Local energies for Rydberg atoms with blockade on a graph of five sites and five bonds

The bonds ⟨ij⟩ are 1–2, 1–3, 2–4, 3–4, 4–5. Each atom is 0 or 1 (excited, at energy δ), and bonded atoms are never both excited. Each allowed flip has amplitude −g. Enclose the lowest eigenvalue E₀ for
  (a) g = 3; δ = −2
  (b) g = 1; δ = 1
  (c) g = 3 on sites 2, 3 and 2 elsewhere; δ = 1 on site 4 and −6 elsewhere

Bounds are rounded outwards (lower ones down, upper ones up). Percentages come from the rounded numbers as printed.

(a) No off-diagonal element is positive, so by Perron–Frobenius some ground state is nonnegative and has every symmetry. Up to the site permutation (2 3), the amplitudes (with their weights) are ψ₁ on 00000 (1), ψ₂ on 10000 (1), ψ₃ on 01000 (2), ψ₄ on 00010 (1), ψ₅ on 00001 (1), ψ₆ on 10010 (1), ψ₇ on 10001 (1), ψ₈ on 01100 (1), ψ₉ on 01001 (2), ψ₁₀ on 01101 (1). The weight w counts the configurations that share an amplitude. H is symmetric for the squared norm Σ wψ², and ⟨H⟩ = Σ wψ(Hψ)/Σ wψ². On the amplitudes, H acts as
  (Hψ)₁ = −3ψ₂ − 6ψ₃ − 3ψ₄ − 3ψ₅
  (Hψ)₂ = −3ψ₁ − 2ψ₂ − 3ψ₆ − 3ψ₇
  (Hψ)₃ = −3ψ₁ − 2ψ₃ − 3ψ₈ − 3ψ₉
  (Hψ)₄ = −3ψ₁ − 2ψ₄ − 3ψ₆
  (Hψ)₅ = −3ψ₁ − 2ψ₅ − 3ψ₇ − 6ψ₉
  (Hψ)₆ = −3ψ₂ − 3ψ₄ − 4ψ₆
  (Hψ)₇ = −3ψ₂ − 3ψ₅ − 4ψ₇
  (Hψ)₈ = −6ψ₃ − 4ψ₈ − 3ψ₁₀
  (Hψ)₉ = −3ψ₃ − 3ψ₅ − 4ψ₉ − 3ψ₁₀
  (Hψ)₁₀ = −3ψ₈ − 6ψ₉ − 6ψ₁₀
The row sums are −15, −11, −11, −8, −14, −10, −10, −13, −13, −15, so E₀ ≥ −15 (Gershgorin).

For any positive ψ, the lowest level is a weighted average of the entry-by-entry ratios Hψ/ψ, as the overlap of ψ with that nonnegative ground state shows. So the least ratio is a lower bound (Barta), while ⟨H⟩ is an upper bound. ψ = (4, 3, 4, 2, 5, 2, 3, 5, 5, 6) gives Hψ = (−54, −33, −50, −22, −61, −23, −36, −62, −65, −81), with ratios −13.5, −11, −12.5, −11, −12.2, −11.5, −12, −12.4, −13, −13.5. The least gives E₀ ≥ −27/2 = −13.5, and ⟨H⟩ = (−216 − 99 − 400 − 44 − 305 − 46 − 108 − 310 − 650 − 486)/(16 + 9 + 32 + 4 + 25 + 4 + 9 + 25 + 50 + 36) = −444/35 ≤ −12.6857.

ψ = (7, 4, 7, 3, 8, 3, 4, 9, 9, 12) gives Hψ = (−87, −50, −89, −36, −103, −33, −52, −114, −117, −153), with ratios of about −12.43, −12.5, −12.71, −12, −12.875, −11, −13, −12.67, −13, −12.75. The least gives E₀ ≥ −13, and ⟨H⟩ = (−609 − 200 − 1246 − 108 − 824 − 99 − 208 − 1026 − 2106 − 1836)/(49 + 16 + 98 + 9 + 64 + 9 + 16 + 81 + 162 + 144) = −51/4 = −12.75.

Hence −13 ≤ E₀ ≤ −12.75, a gap of 3.7% of the trial energy's depth below the best unsymmetrized configuration (at −6). Numerically (uncertified) E₀ ≈ −12.7653, so the lower bound has 94% of the slack.

(b) Now
  (Hψ)₁ = −ψ₂ − 2ψ₃ − ψ₄ − ψ₅
  (Hψ)₂ = −ψ₁ + ψ₂ − ψ₆ − ψ₇
  (Hψ)₃ = −ψ₁ + ψ₃ − ψ₈ − ψ₉
  (Hψ)₄ = −ψ₁ + ψ₄ − ψ₆
  (Hψ)₅ = −ψ₁ + ψ₅ − ψ₇ − 2ψ₉
  (Hψ)₆ = −ψ₂ − ψ₄ + 2ψ₆
  (Hψ)₇ = −ψ₂ − ψ₅ + 2ψ₇
  (Hψ)₈ = −2ψ₃ + 2ψ₈ − ψ₁₀
  (Hψ)₉ = −ψ₃ − ψ₅ + 2ψ₉ − ψ₁₀
  (Hψ)₁₀ = −ψ₈ − 2ψ₉ + 3ψ₁₀
The row sums are −5, −2, −2, −1, −3, 0, 0, −1, −1, 0, so E₀ ≥ −5.

ψ = (6, 3, 3, 3, 4, 2, 2, 2, 2, 2) gives Hψ = (−16, −7, −7, −5, −8, −2, −3, −4, −5, 0), with ratios of about −2.67, −2.33, −2.33, −1.67, −2, −1, −1.5, −2, −2.5, 0. The least gives E₀ ≥ −8/3 ≥ −2.6667, and ⟨H⟩ = (−96 − 21 − 42 − 15 − 32 − 4 − 6 − 8 − 20)/(36 + 9 + 18 + 9 + 16 + 4 + 4 + 4 + 8 + 4) = −61/28 ≤ −2.1785.

ψ = (16, 7, 8, 6, 9, 3, 4, 5, 5, 3) gives Hψ = (−38, −16, −18, −13, −21, −7, −8, −9, −10, −6), with ratios of about −2.375, −2.29, −2.25, −2.17, −2.33, −2.33, −2, −1.8, −2, −2. The least gives E₀ ≥ −19/8 = −2.375, and ⟨H⟩ = (−608 − 112 − 288 − 78 − 189 − 21 − 32 − 45 − 100 − 18)/(256 + 49 + 128 + 36 + 81 + 9 + 16 + 25 + 50 + 9) = −1491/659 ≤ −2.2625.

Hence −2.375 ≤ E₀ ≤ −2.2625, a gap of 5.0% of the trial energy's depth below the best unsymmetrized configuration (at 0). Numerically E₀ ≈ −2.2700, so the lower bound has 93% of the slack.

(c) Now
  (Hψ)₁ = −2ψ₂ − 6ψ₃ − 2ψ₄ − 2ψ₅
  (Hψ)₂ = −2ψ₁ − 6ψ₂ − 2ψ₆ − 2ψ₇
  (Hψ)₃ = −3ψ₁ − 6ψ₃ − 3ψ₈ − 2ψ₉
  (Hψ)₄ = −2ψ₁ + ψ₄ − 2ψ₆
  (Hψ)₅ = −2ψ₁ − 6ψ₅ − 2ψ₇ − 6ψ₉
  (Hψ)₆ = −2ψ₂ − 2ψ₄ − 5ψ₆
  (Hψ)₇ = −2ψ₂ − 2ψ₅ − 12ψ₇
  (Hψ)₈ = −6ψ₃ − 12ψ₈ − 2ψ₁₀
  (Hψ)₉ = −2ψ₃ − 3ψ₅ − 12ψ₉ − 3ψ₁₀
  (Hψ)₁₀ = −2ψ₈ − 6ψ₉ − 18ψ₁₀
The row sums are −12, −12, −14, −3, −16, −9, −16, −20, −20, −26, so E₀ ≥ −26.

ψ = (1, 1, 1, 1, 2, 1, 1, 2, 3, 6) gives Hψ = (−14, −12, −21, −3, −34, −9, −18, −42, −62, −130), with ratios of about −14, −12, −21, −3, −17, −9, −18, −21, −20.67, −21.67. The least gives E₀ ≥ −65/3 ≥ −21.6667, and ⟨H⟩ = (−14 − 12 − 42 − 3 − 68 − 9 − 18 − 84 − 372 − 780)/(1 + 1 + 2 + 1 + 4 + 1 + 1 + 4 + 18 + 36) = −1402/69 ≤ −20.3188.

ψ = (2, 1, 3, 1, 4, 1, 2, 6, 8, 18) gives Hψ = (−30, −16, −58, −5, −80, −9, −34, −126, −168, −384), with ratios of about −15, −16, −19.33, −5, −20, −9, −17, −21, −21, −21.33. The least gives E₀ ≥ −64/3 ≥ −21.3334, and ⟨H⟩ = (−60 − 16 − 348 − 5 − 320 − 9 − 68 − 756 − 2688 − 6912)/(4 + 1 + 18 + 1 + 16 + 1 + 4 + 36 + 128 + 324) ≤ −20.9793.

Hence −21.3334 ≤ E₀ ≤ −20.9793, a gap of 12% of the trial energy's depth below the best unsymmetrized configuration (at −18). Numerically E₀ ≈ −21.1017, so the lower bound has 65% of the slack.